Relaxation of a shock in a biased exclusion process with up to 2 particles a site

A particle hops from a site with a to a neighbour with b at rate u(a)v(b) times 9/10 to the right and 1/10 to the left, where u(1…2) = 2, 3 and v(0…1) = 1, 3. Detailed balance makes minus the generator similar to a symmetric H = Σhᵢ on the infinite chain. Bound Δ, the infimum of its positive spectrum over finite changes to the empty chain, the full chain and the kink that is empty on the left and full on the right.

All bounds are rounded outwards (lower ones down, upper ones up). The percentage width comes from the printed bounds, as does the percentage after “more than”, which is rounded up.

By occupations, minus the generator has these nonzero blocks on one bond:
01 10: [[1,−1], [−9,9]]/5, eigenvalues 0, 2
02 11 20: [[3,−3,0], [−54,60,−6], [0,−27,27]]/10, characteristic polynomial x(100x² − 900x + 1557), eigenvalues 0, (45 − 6√13)/10, (45 + 6√13)/10
12 21: [[9,−9], [−81,81]]/10, eigenvalues 0, 9
The largest eigenvalue of any block is at most 9. The slowest blocks on two bonds are
001 010 100: [[1,−1,0], [−9,10,−1], [0,−9,9]]/5, eigenvalues 0, 7/5, 13/5
002 011 020 101 110 200: [[3,−3,0,0,0,0], [−54,62,−6,−2,0,0], [0,−27,30,0,−3,0], [0,−18,0,20,−2,0], [0,0,−54,−18,78,−6], [0,0,0,0,−27,27]]/10, eigenvalues 0, 1.71, 2.30, 2.68, 6.82, …
012 021 102 111 120 201 210: [[11,−9,−2,0,0,0,0], [−81,84,0,−3,0,0,0], [−18,0,21,−3,0,0,0], [0,−54,−54,120,−6,−6,0], [0,0,0,−27,36,0,−9], [0,0,0,−27,0,29,−2], [0,0,0,0,−81,−18,99]]/10, eigenvalues 0, 1.98, 2.36, 2.96, 8.88, …
022 112 121 202 211 220: [[3,−3,0,0,0,0], [−54,69,−9,−6,0,0], [0,−81,90,0,−9,0], [0,−27,0,30,−3,0], [0,0,−81,−54,141,−6], [0,0,0,0,−27,27]]/10, eigenvalues 0, 2.26, 2.66, 5.50, 9.92, …
122 212 221: [[9,−9,0], [−81,90,−9], [0,−81,81]]/10, eigenvalues 0, 63/10, 117/10

Upper bounds. A lone particle or hole has the band w(1 − (3/5)cos k), with w = 2 or 9, so Δ ≤ 4/5. A kink's sector has exactly one zero mode, so by min–max the second level of any truncation is at least Δ. The configurations …00122…, …001022…, …002122…, …0010022…, …0011122…, …0022122… give [[11,−2,−9,0,0,0], [−18,23,0,−2,−3,0], [−81,0,93,0,−3,−9], [0,−18,0,23,0,0], [0,−54,−54,0,131,0], [0,0,−81,0,0,93]]/10, whose lowest level is about 0.0232 and whose second is at most 1.75. A droplet, a few particles in the empty chain or holes in the full one, has no zero mode, so its first level counts. It is taken up to translation, at k = 0. Keeping more and more configurations:
sector of | configurations kept | Δ ≤ | seconds, including any abandoned larger truncations
…0022… | 5, 19, 147 | 2.76, 1.38, 0.929 | 0.5
…00122… | 6, 22, 164 | 1.75, 1.17, 0.901 | 0.4
…00200… | 3, 5, 9, 15, 31 | 1.83, 1.76, 1.69, 1.65, 1.62 | 0.03
…002100… | 8, 19, 53, 134, 526 | 2.24, 2.18, 2.18, 2.18, 2.18 | 0.7
…22022… | 3, 5, 9, 15, 31 | 2.40, 2.39, 2.39, 2.39, 2.39 | 0.03
…220122… | 8, 19, 53, 134, 526 | 2.67, 2.65, 2.65, 2.65, 2.65 | 0.6

Lower bounds. Let εₘ be the least nonzero level of m consecutive terms with open ends. Terms more than 1 apart commute, so their products are ≥ 0, and ‖h‖ ≤ 9. Squaring the block and adding its translates, as Knabe did, then gives Δ ≥ (mεₘ − 9)/(m − 1), which no length below makes positive. More flexibly, a semidefinite program makes Σᵢⱼhᵢhⱼ/(m − |i − j|) − γΣhᵢ/m + Y⊗1 − 1⊗Y ≥ 0 on the block, where Y acts on the excited states of m − 1 terms, within each class of strings that they connect. Over all translates Y cancels and only distant products are missing, so H² ≥ γH and Δ ≥ γ.
m | largest matrix | εₘ ≥ | particles in it | unknowns in Y | γ | seconds
2 | 7 | 7/5 | 1 | 5 | 0.799999 | 0.02
3 | 19 | 1.151 | 1 | – | not run | <0.01
4 | 51 | 1.029 | 1 | – | not run | <0.01
5 | 141 | 0.9607 | 1 | – | not run | 0.03
6 | 393 | 0.9188 | 1 | – | not run | 0.3

At m = 2, setting Y = 0 costs under 0.1% of γ.

So 0.799999 ≤ Δ ≤ 4/5, a width of under 0.001% of the upper bound. No kink or droplet has a positive level more than 0.00013% below the lower of the lone particle's and hole's bands.